A particle on a graph of six sites and eight bonds with three leads

A particle hops with amplitude −1 along the bonds 1–2, 2–3, 2–4, 2–5, 3–4, 3–5, 4–5, 5–6, and along semi-infinite chains: one at site 1 and two at site 5. The graph's sites have energies ε, and the chains' sites 0. Is the bottom of the spectrum, E₀, a bound state below the band edge −2?
  (a) ε = (0, 1, 0, 0, −1, 1)
  (b) ε = (0, 0, 1, 0, 1, 0)
  (c) ε = (1, 0, 0, 0, −1, 1)
  (d) ε = (0, 0, 0, 0, 0, 0)

Bounds are rounded outwards (lower ones down, upper ones up). Percentages come from the rounded numbers as printed.

(a) No hopping is positive, so for any positive ψ, H minus the ratios Hψ/ψ is a sum of squares. The least ratio is therefore a lower bound, even if ψ is not normalizable. Let ψ change by a factor x with each step out along a chain, where the ratio is then −x − 1/x. With x = 1/3 and ψ = (5, 14, 16, 16, 27, 6), Hψ on the graph is
  −14 − 5/3 = −47/3, 14 − 5 − 16 − 16 − 27 = −50, −14 − 16 − 27 = −57, −14 − 16 − 27 = −57, −27 − 14 − 16 − 16 − 6 − 18 = −97, 6 − 27 = −21
The least ratio is −97/27 there and −10/3 outside, so E₀ ≥ −97/27 ≥ −3.5926.

For an upper bound, take x = 1/3 and ψ = (1, 4, 5, 5, 8, 2). A chain at site i has the amplitudes ψᵢx, ψᵢx², …, which add ψᵢ²x²/(1 − x²) to the squared norm and −2ψᵢ²x/(1 − x²) to the energy. Over the chains Σψᵢ² = 129, so ⟨H⟩ = [−2(4 + 20 + 20 + 32 + 25 + 40 + 40 + 16) + 16 − 64 + 4 − 129·(3/4)]/[135 + 129·(1/8)] = −46/13 ≤ −3.5384. As that is below −2, the particle binds.

Hence −3.5926 ≤ E₀ ≤ −3.5384, a gap of 3.5% of the trial state's binding energy (3.5384 − 2 = 1.5384). Numerically (uncertified) E₀ ≈ −3.5465, so the lower bound has 85% of the slack.

(b) With x = 2/5 and ψ = (11, 28, 20, 25, 26, 9), Hψ is
  −28 − 22/5 = −162/5, −11 − 20 − 25 − 26 = −82, 20 − 28 − 25 − 26 = −59, −28 − 20 − 26 = −74, 26 − 28 − 20 − 25 − 9 − 104/5 = −384/5, −26
The least ratio is −74/25 there and −29/10 outside, so E₀ ≥ −2.96.

For an upper bound, take x = 2/5 and ψ = (4, 9, 6, 8, 8, 3). Over the chains Σψᵢ² = 144, so ⟨H⟩ = [−2(36 + 54 + 72 + 72 + 48 + 48 + 64 + 24) + 36 + 64 − 144·(20/21)]/[270 + 144·(4/21)] = −3056/1041 ≤ −2.9356. As that is below −2, the particle binds.

Hence −2.96 ≤ E₀ ≤ −2.9356, a gap of 2.6% of the trial state's binding energy (2.9356 − 2 = 0.9356). Numerically E₀ ≈ −2.9409, so the lower bound has 78% of the slack.

(c) With x = 3/10 and ψ = (4, 15, 14, 14, 23, 5), Hψ is
  4 − 15 − 6/5 = −61/5, −4 − 14 − 14 − 23 = −55, −15 − 14 − 23 = −52, −15 − 14 − 23 = −52, −23 − 15 − 14 − 14 − 5 − 69/5 = −424/5, 5 − 23 = −18
The least ratio is −26/7 there and −109/30 outside, so E₀ ≥ −26/7 ≥ −3.7143.

For an upper bound, take x = 2/7 and ψ = (1, 5, 5, 5, 8, 2). Over the chains Σψᵢ² = 129, so ⟨H⟩ = [−2(5 + 25 + 25 + 40 + 25 + 40 + 40 + 16) + 1 − 64 + 4 − 129·(28/45)]/[144 + 129·(4/45)] = −779/212 ≤ −3.6745. As that is below −2, the particle binds.

Hence −3.7143 ≤ E₀ ≤ −3.6745, a gap of 2.4% of the trial state's binding energy (3.6745 − 2 = 1.6745). Numerically E₀ ≈ −3.6791, so the lower bound has 88% of the slack.

(d) With x = 1/3 and ψ = (8, 23, 21, 21, 27, 8), Hψ is
  −23 − 8/3 = −77/3, −8 − 21 − 21 − 27 = −77, −23 − 21 − 27 = −71, −23 − 21 − 27 = −71, −23 − 21 − 21 − 8 − 18 = −91, −27
The least ratio is −71/21 there and −10/3 outside, so E₀ ≥ −71/21 ≥ −3.3810.

For an upper bound, take x = 1/3 and ψ = (3, 8, 7, 7, 9, 3). Over the chains Σψᵢ² = 171, so ⟨H⟩ = [−2(24 + 56 + 56 + 72 + 49 + 63 + 63 + 27) − 171·(3/4)]/[261 + 171·(1/8)] = −7586/2259 ≤ −3.3581. As that is below −2, the particle binds.

Hence −3.3810 ≤ E₀ ≤ −3.3581, a gap of 1.7% of the trial state's binding energy (3.3581 − 2 = 1.3581). Numerically E₀ ≈ −3.3627, so the lower bound has 80% of the slack.